He⁺ at the focus of a paraboloid, m = 1: a two-sided bound from Temple's inequality, and the terms that raise the lower bound

An electron moves at distance r from a nucleus of charge 2 fixed at the origin. A hard wall confines it to r − z ≤ 8. E is the lowest level with angular momentum 1 about the z axis. In atomic units
  H = −∇²/2 + V, with V = −2/r.
The task is to bound E from both sides, without a basis set. Proved bounds are rounded outwards at each step, starting from unrounded values. The window and the final percentages come from the printed energies, and a number after “at most” is rounded up.

The configurations are |z| ≤ r with r − z ≤ 8. The lowest state is unique and has no nodes beyond those that its symmetry forces, so it is χ times a function of r and z, where χ = x + iy. As ∇²χ = 0, ∇²(χf) = χΔf, where Δf = ∇²f + 2∇χ·∇f/χ. Then
  |∇r|² = 1, |∇z|² = 1, ∇r·∇z = z/r, Δr = 4/r, Δz = 0.

Let E₁ be the next level among states of this form, or the start of their continuum if there is none. On these states (H − E)(H − E₁) ≥ 0, as no level lies between. For a trial state with mean ⟨H⟩ < E₁ and variance σ² = ⟨H²⟩ − ⟨H⟩², that gives
  ⟨H⟩ − σ²/(E₁ − ⟨H⟩) ≤ E ≤ ⟨H⟩ (Temple's inequality).
E₁ may be replaced by a proved lower bound that is still above ⟨H⟩, but not by a variational estimate, which is too high. So first bound E₁ from below.

Leaving out the wall can only lower each level. What is left is K = −∇²/2 − 2/r. This is hydrogen-like, with levels −2/n², and among all states with this angular momentum about the axis there is one with n = 2 below those with n = 3. This proves E₁ ≥ −2/9 ≥ −0.223.

So use E₁ ≥ −0.223. Now take ψ = χwP exp(−S), where w = 8 − r + z vanishes on the wall. For any function g,
  H(χg exp(−S)) = χ(Wg + ∇S·∇g − Δg/2) exp(−S), with W = V + ΔS/2 − |∇S|²/2.
The variance is the mean square of Hψ/ψ − ⟨H⟩, the deviation of the local energy. Each round shows how much of it lies in a few regions, but chooses its term by scanning a fixed list of 18 terms for P and 1 for S. A constant in a denominator is tried at two values, and the better is used. Terms are ranked by the lower bound that they give. The best term, one of the next four, the one with the lowest ⟨H⟩ and a few drawn at random are shortlisted and optimized more thoroughly, and the best of them is kept. A large variational calculation, which is no part of the proof, is done first to set the regions and the constants, to measure gains and to judge when to stop.
The tables below are only computed. Those of the shortlists use unrounded values, and leave out near-ties with the best. For each state that is kept, P is optimized again after S is rounded, and ⟨H⟩ and σ² are enclosed by quadrature with rigorous error bounds.

Start with S = 0.84r and P = 1.
Then ⟨H⟩ ≈ −0.47873 and σ² ≤ 0.00560. Temple's correction is at most 0.00560/0.255 ≤ 0.0220, which proves −0.5008 ≤ E ≤ −0.4787.

Round 1. Of four regions, which may overlap, those with the most variance are:
  region | probability | share of σ² | mean deviation there
  r > 3.9 | 11% | 27% | 0.02
  z < −1.4 | 3% | 40% | −0.22
  z > 1.7 | 16% | 18% | 0.077
With all the parameters optimized again for each shortlisted term:
  term | its coefficient | ⟨H⟩ | σ² | lower bound
  r²z² in P | 0.00065 | −0.47446 | 0.00634 | −0.4997
  z/(5 + r) in P | −0.50 | −0.48631 | 0.00306 | −0.4979
  z in P | −0.096 | −0.48871 | 0.00229 | −0.4973
  z in S | 0.12 | −0.48992 | 0.00177 | −0.4965
  r³ in P | 0.0068 | −0.46109 | 0.00840 | −0.4964
  z² in P | 0.010 | −0.47698 | 0.00589 | −0.5002
Keep r³ in P, although z in S gives a lower ⟨H⟩. Rounded, S = 0.85r and P = 1 + 0.007r³.
Then ⟨H⟩ ≈ −0.45952 and σ² ≤ 0.00872. Temple's correction is at most 0.00872/0.236 ≤ 0.0370, which proves −0.4966 ≤ E ≤ −0.4595.

Round 2. Of four regions, which may overlap, those with the most variance are:
  region | probability | share of σ² | mean deviation there
  r > 3.9 | 25% | 53% | 0.11
  z < −1.4 | 3% | 16% | −0.18
  z > 1.7 | 26% | 47% | 0.11
With all the parameters optimized again for each shortlisted term:
  term | its coefficient | ⟨H⟩ | σ² | lower bound
  z in S | 0.11 | −0.485143 | 0.00237 | −0.49418
  z/(5 + r) in P | −0.34 | −0.472177 | 0.00582 | −0.49552
  1/(5 + r + z) in P | 3.9 | −0.470759 | 0.00608 | −0.49528
  z²/(5 + r) in P | no gain (meaning under about 1% of what is left to gain)
  z in P | −0.067 | −0.477151 | 0.00461 | −0.49531
Keep z in S. Rounded, S = 0.86r + 0.1z and P = 1 + 0.005r³.
Then ⟨H⟩ ≈ −0.484621 and σ² ≤ 0.00251. Temple's correction is at most 0.00251/0.261 ≤ 0.00962, which proves −0.49425 ≤ E ≤ −0.48462.

Round 3. Of four regions, which may overlap, those with the most variance are:
  region | probability | share of σ² | mean deviation there
  r > 3.9 | 15% | 67% | 0.08
  z < −1.4 | 5% | 29% | −0.09
  z > 1.7 | 15% | 41% | 0.066
With all the parameters optimized again for each shortlisted term:
  term | its coefficient | ⟨H⟩ | σ² | lower bound
  1/(5 + r − z) in P | −27 | −0.490950 | 4.64×10⁻⁴ | −0.49268
  1/(5 + r + z) in P | −0.91 | −0.487915 | 0.00163 | −0.49407
  z/(5 + r) in P | 0.66 | −0.490175 | 8.67×10⁻⁴ | −0.49342
  z²/(5 + r) in P | 0.089 | −0.485912 | 0.00208 | −0.49382
Keep 1/(5 + r − z) in P. Rounded, S = 0.65r + 0.34z and P = 1 − 0.004r³ − 28/(5 + r − z).
Then ⟨H⟩ ≈ −0.490966 and σ² ≤ 4.63×10⁻⁴. Temple's correction is at most 4.63×10⁻⁴/0.267 ≤ 0.00174, which proves −0.49271 ≤ E ≤ −0.49096.

Round 4. Of four regions, which may overlap, those with the most variance are:
  region | probability | share of σ² | mean deviation there
  r > 3.9 | 11% | 72% | 0.039
  z < −1.4 | 7% | 18% | −0.005
  z > 1.7 | 9% | 18% | 0.012
With all the parameters optimized again for each shortlisted term:
  term | its coefficient | ⟨H⟩ | σ² | lower bound
  rz² in P | −0.0039 | −0.4913200 | 2.04×10⁻⁴ | −0.492081
  r² in P | no gain
  z³ in P | 0.0044 | −0.4916359 | 1.65×10⁻⁴ | −0.492250
  z in P | 0.065 | −0.4917607 | 1.68×10⁻⁴ | −0.492386
  z² in P | −0.013 | −0.4912452 | 2.52×10⁻⁴ | −0.492184
Keep rz² in P, although z in P gives a lower ⟨H⟩. Rounded, S = 0.62r + 0.364z and P = 1 − 0.0012r³ − 19.6/(5 + r − z) − 0.004rz².
Then ⟨H⟩ ≈ −0.4913329 and σ² ≤ 2.01×10⁻⁴. Temple's correction is at most 2.01×10⁻⁴/0.268 ≤ 7.50×10⁻⁴, which proves −0.492083 ≤ E ≤ −0.491332.

Round 5. Of four regions, which may overlap, those with the most variance are:
  region | probability | share of σ² | mean deviation there
  r < 1.1 | 7% | 8% | −0.007
  r > 3.9 | 10% | 75% | 0.025
  z > 1.7 | 10% | 67% | 0.025
With all the parameters optimized again for each shortlisted term:
  term | its coefficient | ⟨H⟩ | σ² | lower bound
  1/(3 + r²) in P | −0.20 | −0.4912124 | 2.30×10⁻⁴ | −0.492069
  z²/r in P | 0.0073 | −0.4913286 | 2.00×10⁻⁴ | −0.492072
  1/(1 + r) in P | 0.057 | −0.4914336 | 1.72×10⁻⁴ | −0.492075
  1/(1 + r − z) in P | 0.15 | −0.4912889 | 1.92×10⁻⁴ | −0.492005
  r²z in P | 0.0018 | −0.4919112 | 3.27×10⁻⁵ | −0.492033
Keep 1/(1 + r − z) in P, although r²z in P gives a lower ⟨H⟩. Rounded, S = 0.64r + 0.344z and P = 1 − 0.0016r³ − 22.3/(5 + r − z) − 0.0048rz² + 0.14/(1 + r − z).
Then ⟨H⟩ ≈ −0.4912795 and σ² ≤ 1.95×10⁻⁴. Temple's correction is at most 1.95×10⁻⁴/0.268 ≤ 7.28×10⁻⁴, which proves −0.492008 ≤ E ≤ −0.491279.

Round 6. Of four regions, which may overlap, those with the most variance are:
  region | probability | share of σ² | mean deviation there
  r > 3.9 | 10% | 83% | 0.027
  z < −1.4 | 7% | 3% | −0.0082
  z > 1.7 | 10% | 74% | 0.026
With all the parameters optimized again for each shortlisted term:
  term | its coefficient | ⟨H⟩ | σ² | lower bound
  z²/r in P | 0.0025 | −0.49129079 | 1.91×10⁻⁴ | −0.4920044
  r²z in P | 0.0025 | −0.49192603 | 7.12×10⁻⁶ | −0.4919525
  1/(5 + r) in P | 2.5 | −0.49155956 | 1.17×10⁻⁴ | −0.4919940
Keep r²z in P. Rounded, S = 0.645r + 0.346z and P = 1 − 0.0009r³ − 23/(5 + r − z) − 0.0031rz² + 0.16/(1 + r − z) + 0.0025r²z.
Then ⟨H⟩ ≈ −0.49192444 and σ² ≤ 7.58×10⁻⁶. Temple's correction is at most 7.58×10⁻⁶/0.268 ≤ 2.83×10⁻⁵, which proves −0.4919528 ≤ E ≤ −0.4919244.
Only six rounds were planned, so stop here.

The window is 2.8×10⁻⁵ wide, at most 5.8×10⁻⁵ of the binding energy below the continuum for this symmetry at 0. The large variational calculation gives E ≈ −0.4919374 and E₁ ≤ −0.203 (computed). So 54% of the window lies below E, and a better bound on E₁ could cut Temple's correction by at most 7%.